A sum of squares for two coupled anharmonic coordinates

(a) A particle in two dimensions has H = −∇² + V with V = x²y² + x² + 2y² (ħ²/2m = 1). E₀ is its lowest energy. Enclose E₀ between a sum of squares and a Gaussian.
(b) As in (a), with V = x²y² + 2x² + 2y².
(c) As in (a), with V = x²y² + 4x² + 2y².

Bounds are rounded outwards (lower ones down, upper ones up). Gaps and percentages come from the rounded numbers as printed.

(a) For any real vector field W, H = ΣAᵢ†Aᵢ + U with Aᵢ = ∂ᵢ + Wᵢ and U = V + div W − |W|². So E₀ ≥ min U.

W = (x, y) has div W = 2 and |W|² = x² + y², so
  U = x²y² + y² + 2
and E₀ ≥ 2.

W = (x, 7y/5) has div W = 12/5 and |W|² = x² + 49y²/25, so
  U = x²y² + y²/25 + 12/5
and E₀ ≥ 12/5 = 2.4.

Upper bound. Let ψ² be Gaussian with variances (α, β) and mean 0, so that its kinetic energy is 1/(4α) + 1/(4β). Here ⟨V⟩ = αβ + α + 2β. With α = 1/2 and β = 1/3, E₀ ≤ (1/2 + 3/4) + (1/6 + 1/2 + 2/3) = 31/12 < 2.584.

So 2.400 ≤ E₀ ≤ 2.584, a gap of 7.2% of the zero-point energy. Numerically (uncertified) E₀ ≈ 2.5639. On the same scale the lower bounds 2.000 and 2.400 miss it by 22% and 6.4%, and the upper by 0.78%.

(b) W = (141x/100, 141y/100) has div W = 141/50 and |W|² = 19881x²/10000 + 19881y²/10000, so
  U = x²y² + 119x²/10000 + 119y²/10000 + 141/50
and E₀ ≥ 141/50 = 2.82.

Upper bound. Here ⟨V⟩ = αβ + 2α + 2β. With α = 1/3 and β = 1/3, E₀ ≤ (3/4 + 3/4) + (1/9 + 2/3 + 2/3) = 53/18 < 2.945.

So 2.820 ≤ E₀ ≤ 2.945, a gap of 4.3% of the zero-point energy. Numerically (uncertified) E₀ ≈ 2.9406. On the same scale the lower bound misses it by 4.1%, and the upper by 0.15%.

(c) W = (7x/5, 7y/5) has div W = 14/5 and |W|² = 49x²/25 + 49y²/25, so
  U = x²y² + 51x²/25 + y²/25 + 14/5
and E₀ ≥ 14/5 = 2.8.

W = (2x, 141y/100) has div W = 341/100 and |W|² = 4x² + 19881y²/10000, so
  U = x²y² + 119y²/10000 + 341/100
and E₀ ≥ 341/100 = 3.41.

Upper bound. Here ⟨V⟩ = αβ + 4α + 2β. With α = 1/4 and β = 1/3, E₀ ≤ (1 + 3/4) + (1/12 + 1 + 2/3) = 7/2 = 3.5.

So 3.410 ≤ E₀ ≤ 3.500, a gap of 2.6% of the zero-point energy. Numerically (uncertified) E₀ ≈ 3.4967. On the same scale the lower bounds 2.800 and 3.410 miss it by 20% and 2.5%, and the upper by 0.094%.